22 + 5 unequal charges on the sphere S² with the Coulomb repulsion 1/r

27 classical particles lie on the unit sphere in ℝ³: 22 of kind A with charge q = 1 and 5 of kind B with charge q = 6. A pair at chord distance r has the energy qq′ times 1/r. Enclose the lowest total energy E₀.

Bounds are rounded outwards (lower ones down, upper ones up). Unless stated otherwise, gaps come from the printed bounds, and shares of the gap are rounded so that they add up.

With t = x·y = 1 − r²/2, two unit charges have f(t) = 1/(2 − 2t)^(1/2). The zonal polynomials of S² are P₁ = t, P₂ = (3t² − 1)/2, P₃ = (5t³ − 3t)/2, P₄ = (35t⁴ − 30t² + 3)/8, … By the addition theorem, Σ_ij z_i z_j P_k(t_ij) ≥ 0 for any weights z.

First take z = q. Then any h = Σ c_k P_k ≤ f with c₁, c₂, … ≥ 0 gives E₀ ≥ [2704c₀ − 202h(1)]/2, as Σq = 52 and Σq² = 202. That is the Delsarte–Yudin problem for M = 1352/101 ≈ 13.386 equal particles. If their low multipoles vanished, a particle's partners would have Σ t^j = M⟨t^j⟩ − 1, with the uniform average ⟨t^j⟩, that is −1, 3.462, −1, 1.6772, −1, 0.9123, … The best h of degree m touches f at the nodes t of their Gauss or Radau rule, with weights w, and proves 101 Σ w f. The table uses the unrounded t and w.
m | t (w) | f(t) | lower bound
1 | −0.081 (12.39) | 0.6802 | 850
2 | −1 (3.02), 0.216 (9.36) | 0.5000, 0.7987 | 907.9
3 | −0.630 (5.89), 0.417 (6.5) | 0.5539, 0.9258 | 937.0
4 | −1 (1.21), −0.411 (5.82), 0.486 (5.36) | 0.5000, 0.5952, 0.9866 | 944.6
5 | −0.878 (2.2), −0.309 (5.17), 0.504 (5.02) | 0.5159, 0.6180, 1.004 | 945.9

A single h touches f at the same t for all pairs, whatever their charges. Instead give pairs of the kinds a and b their own h_ab = c_ab + Σ G_k[a, b] P_k ≤ f. If the matrices G_k are positive semidefinite, each multipole term T_k = ½ Σ_ij q_i q_j G_k[a_i, a_j] P_k(t_ij) is nonnegative, and E is a constant plus Σ_pairs qq′(f − h_ab) + Σ T_k. A certificate of degree 4, checked in interval arithmetic, is
h_AA = 0.85198 + 0.6329 P₁ + 0.4267 P₂ + 0.2728 P₃ + 0.1268 P₄
h_AB = 0.83845 + 0.5455 P₁ + 0.3063 P₂ + 0.1399 P₃ + 0.0406 P₄
h_BB = 0.81089 + 0.4702 P₁ + 0.22 P₂ + 0.0737 P₃ + 0.013 P₄
The G_k pass an exact positivity test, with determinants 1.9×10⁻⁵, 5.4×10⁻⁵, 0.00053, 4.0×10⁻⁸. The constant is qq′c_ab for each pair, less ½q² Σ_k G_k[a, a] for each particle:
E₀ ≥ 231 × 0.85198 + 660 × 0.83845 + 360 × 0.81089 − 11 × 1.4592 − 90 × 0.7769 = 956.13258.

Semidefinite programs give the best certificates. The middle columns are the dual optimum's nearest shell with at least 0.05 partners, as t (partners), and are uncertified.
degree | A around A | A around B | B around B | lower bound | seconds
1 | 0.035 (21) | −0.067 (22) | −0.179 (4) | 852 | 0.09
2 | 0.375 (17.06) | 0.232 (15.5) | 0.061 (3.35) | 911.5 | 0.1
4 | 0.714 (9.03) | 0.492 (8.95) | 0.216 (2.5) | 956.18 | 0.2
6 | 0.809 (5.17) | 0.545 (9.17) | 0.177 (2.09) | 965.29 | 0.3
9 | 0.843 (2.99) | 0.612 (8.65) | −0.105 (3.33) | 969.193 | 0.4
15 | 0.841 (2.98) | 0.617 (8.38) | −0.104 (3.32) | 969.309 | 1.0
24 | 0.841 (2.97) | 0.617 (8.39) | −0.104 (3.32) | 969.312 | 1.6

The best of 800 numerical descents (point group C1) has its nearest pairs in these ranges (up to four in a row).
pairs | t (partners) | energy of all such pairs
A around A | 0.88 to 0.75 (3.36), 0.67 (0.09), 0.6 to 0.28 (3.73), 0.22 to −0.99 (13.82) | 198.330
A around B | 0.66 to 0.56 (7.2), 0.33 to 0.08 (5.6), −0.24 to −0.63 (4.6), −0.72 to −0.99 (4.6) | 535.654
B around B | 0.29 (0.4), 0.2 (0.4), −0.08 to −0.22 (2), −0.58 (0.4) | 235.819
So 969.312 ≤ E₀ ≤ 969.803. Relative to the correlation energy (the 281.2 saved over random positions), the gap is 8.5% with a single h of degree 5, and with matrices 42% at degree 1, 21% at 2, 4.8% at 4, 1.6% at 6, 0.22% at 9, 0.18% at 15 and 0.17% at 24.

From unrounded values, the last gap comes from f − h on AA pairs (17%), f − h on BB pairs (16%), f − h on AB pairs (10%), T₂ (10%) and other terms, each no larger (47% in all). In the degree-24 certificate, the top eigenvectors of G₁, G₂, …, times the charges, weight a B 4.81, 3.76, 2.6, 1.44, 0.36, −0.53, −1.16, −1.42 times as much as an A, against the charge ratio 6.